The best shape of cluster for the spinless t–V model on the Tasaki square lattice at n = 1/3

Spinless fermions move on an infinite two-dimensional lattice with sites A, B and C in each cell. Each cell's bonds, with the far end's cell offset in brackets, are of two types:
  α (base): A–A(1,0), A–A(0,1), with t = 1, V = 6
  β (teeth): A–B, A–C, B–A(1,0), C–A(0,1), with t = 0.7, V = 4.2
Coordination numbers are 8 for A, and 2 for B and C.

  H = Σ_bonds [−t T_ij + V n_i n_j],

with T_ij = c†_i c_j + h.c. and n_i = c†_i c_i. There are n = 1/3 fermions per site, or 1 per cell, and e is the ground-state energy per site.

Which of these clusters of six sites gives the highest lower bound on e? Sites are named by position, so B10 is site B of cell (1,0).
  (a) A01 C01 C10 A11 B11 C11
  (b) A01 B01 C01 C10 A11 A12
  (c) A00 B00 C00 A01 C10 A11
  (d) A01 B01 C01 A10 A11 A12
  (e) A00 A01 C01 A10 B10 A11
  (f) A01 B01 A10 A11 A12 A21
  (g) A01 B01 A02 A10 A11 A12
  (h) A00 B00 C00 A01 A10 A11
  (i) A00 B00 A01 B01 A10 A11

Bounds are rounded outwards (lower ones down, upper ones up). Gaps come from the printed numbers.

Averaging a ground state over the lattice's symmetries keeps its energy and gives equivalent terms equal means. The equivalent sites are B ~ C. So if a cluster operator h has the same total coefficient, for each type of term, as one cell of H − μ Σ n_i, then 3e − μ = ⟨h⟩, which is at least the lowest level λ of h over all sectors of particle number. Each bound has its own best μ, and a cluster's means refer to a mixture of the lowest states of h with the right density. A cell has two α bonds and four β bonds, so with the sites numbered as listed, equal weights are:
cluster | bonds | shape | weight of a bond (α, β) | of a site (A, B)
(a) | α 14, β 12 34 45 46 | tree | 2, 1 | 1/2, 1/2
(b) | α 15 56, β 12 13 25 45 | triangle, three dangling sites | 1, 1 | 1/3, 2/3
(c) | α 14 46, β 12 13 34 56 | triangle, three dangling sites | 1, 1 | 1/3, 2/3
(d) | α 15 45 56, β 12 13 25 | triangle, three dangling sites | 2/3, 4/3 | 1/4, 1
(e) | α 12 14 26 46, β 23 45 | 4-ring, two dangling sites | 1/2, 2 | 1/4, 1
(f) | α 14 34 45 46, β 12 24 | triangle, three dangling sites | 1/2, 2 | 1/5, 2
(g) | α 13 15 36 45 56, β 12 25 | triangle, 4-ring, one dangling site | 2/5, 2 | 1/5, 2
(h) | α 14 15 46 56, β 12 13 25 34 | two triangles, 4-ring | 1/2, 1 | 1/4, 1
(i) | α 13 15 36 56, β 12 25 34 46 | two triangles, 4-ring | 1/2, 1 | 1/4, 1

Upper bounds come from trial states. Uncorrelated sites, filled at random, have energy 16/15. A Hartree–Fock state in a tripled cell (densities that differ by up to 0.86 on equivalent sites) gives e ≤ −0.2075. Separate strips holding 11/12 of the bonds, in matrix-product states of bond dimension 50, give e ≤ −0.1803. A gap is the distance from a lower bound to −0.2075, relative to the energy 16/15 + 0.2075 ≈ 1.2742 gained over the uncorrelated sites.

Each bound is at its best μ. N lists the particle numbers in one optimal mixture, with uncertified probabilities.
cluster | equal weights | optimized weights | gap | N | seconds
(a) | −0.6458 | −0.6170 | 32% | 1 (0.51), 2 (0.24), 4 (0.25) | <0.1
(b) | −0.6190 | −0.5209 | 25% | 1 (0.255), 2 (0.646), 3 (0.099) | <0.1
(c) | −0.7520 | −0.6047 | 31% | 1 (0.145), 2 (0.855) | <0.1
(d) | −0.6502 | −0.5853 | 30% | 1 (0.31), 2 (0.69) | <0.1
(e) | −0.9589 | −0.7407 | 42% | 1 (0.01), 2 (0.99) | <0.1
(f) | −0.7783 | −0.6447 | 34% | 1 (0.69), 2 (0.20), 4 (0.11) | <0.1
(g) | −0.7520 | −0.6431 | 34% | 1 (0.47), 2 (0.52), 3 (0.01) | <0.1
(h) | −0.5997 | −0.5173 | 24% | 1 (0.36), 2 (0.64) | <0.1
(i) | −0.7143 | −0.5906 | 30% | 1 (0.15), 2 (0.85) | <0.1

Cluster (h) is best either way. Reweighting helps (e) most, by 0.2182.

The weights of (e), at μ = −0.99, round to
  h = −2(T_12 + T_14 + T_26 + T_46)/4 − 2.8(T_23 + T_45)/2 + 12(n_1 n_2 + n_1 n_4 + n_2 n_6 + n_4 n_6)/4 + 16.8(n_2 n_3 + n_4 n_5)/2 − 0.96(n_1 + n_6)/2 + 1.95(n_2 + n_4)/2 + 1.98(n_3 + n_5)/2.
With 0, 1, 2, … fermions the lowest levels are about 0.00, −1.234, −1.237, −0.54, 0.32, 15.99, 31.77. The proved minimum gives e ≥ [−1.2371 − 0.99]/3 ≥ −0.7424. A separate certificate, not shown, has less rounded coefficients, and its own minimum over all particle numbers gives −0.7407.

The weights of (b), at μ = 0.9, round to
  h = −1.08 T_15 − 0.92 T_56 + 0.04 T_12 − 0.9 T_13 − 0.43 T_25 − 1.51 T_45 + 9.87 n_1 n_5 + 2.13 n_5 n_6 + 4.08 n_1 n_2 + 2.02 n_1 n_3 + 8.25 n_2 n_5 + 2.45 n_4 n_5 − 0.87 n_1 + 0.07 n_5 − 0.1 n_6 − 1.98 n_2 + 0.23 n_3 − 0.05 n_4.
The levels are about 0.00, −2.463, −2.463, −2.463, −2.463, 3.02, 26.10. The proved minimum gives e ≥ [−2.4634 + 0.9]/3 ≥ −0.5212. A separate certificate with less rounded coefficients gives −0.5209.

For (h), at μ = 0.78, h is the sum over rows of the coefficient times the average of the operators.
operators | equal share | mean at equal shares (uncertified) | optimized coefficient, rounded
T_ij on α bonds, total −2:
  T_14, T_15 | 1/2 | 0.29 | −1.23
  T_46, T_56 | 1/2 | 0.23 | −0.77
T_ij on β bonds, total −2.8:
  T_12, T_13 | 1/2 | 0.26 | −2.48
  T_25, T_34 | 1/2 | 0.80 | −0.32
n_i n_j on α bonds, total 12:
  n_1 n_4, n_1 n_5 | 1/2 | 0.02 | 10.84
  n_4 n_6, n_5 n_6 | 1/2 | 0.005 | 1.16
n_i n_j on β bonds, total 16.8:
  n_1 n_2, n_1 n_3 | 1/2 | 0.01 | 13.37
  n_2 n_5, n_3 n_4 | 1/2 | 0.00002 | 3.43
n_i on A, total −0.78:
  n_1 | 1/4 | 0.11 | 0.38
  n_4, n_5 | 1/2 | 0.45 | −1.39
  n_6 | 1/4 | 0.06 | 0.23
The terms that leave no choice add −1.56(n_2 + n_3)/2.
The levels are about 0.00, −2.333, −2.333, −2.08, −0.45, 1.65, 26.46. The proved minimum gives e ≥ [−2.3333 + 0.78]/3 ≥ −0.5178. A separate certificate with less rounded coefficients gives −0.5173. Equal weights let ⟨T_25⟩ exceed ⟨T_12⟩ by 0.54, and the optimum brings both to about 0.45.

The gap 0.3098 of (h) splits among the terms of H by the difference of their uncertified means:
term | coefficient per site | mean in the bound | in the best trial state | part of the gap
T_ij on α bonds | −2/3 | 0.2360 | 0.0702 | 0.111
T_ij on β bonds | −14/15 | 0.4494 | 0.2272 | 0.207
n_i n_j on α bonds | 4 | 0.0079 | 0.0048 | −0.012
n_i n_j on β bonds | 5.6 | 0.0050 | 0.0057 | 0.004

Two shapes can share H, each adding its own λ. Pairing (h) with (a) gives −0.5077 and with (b) −0.5170, and pairing it with (c), (d), (e), (f), (g) or (i) gains nothing at this precision.

Result: −0.5077 ≤ e ≤ −0.2075, a gap of 24%. The lower bound comes from pairing (h) with (a), by a separate certificate that is not shown.

With V tripled, the optimized bounds become (a) −0.5802, (b) −0.4620, (c) −0.5509, (d) −0.5287, (e) −0.6967, (f) −0.6305, (g) −0.6195, (h) −0.4708 and (i) −0.5425, so now (b) is best.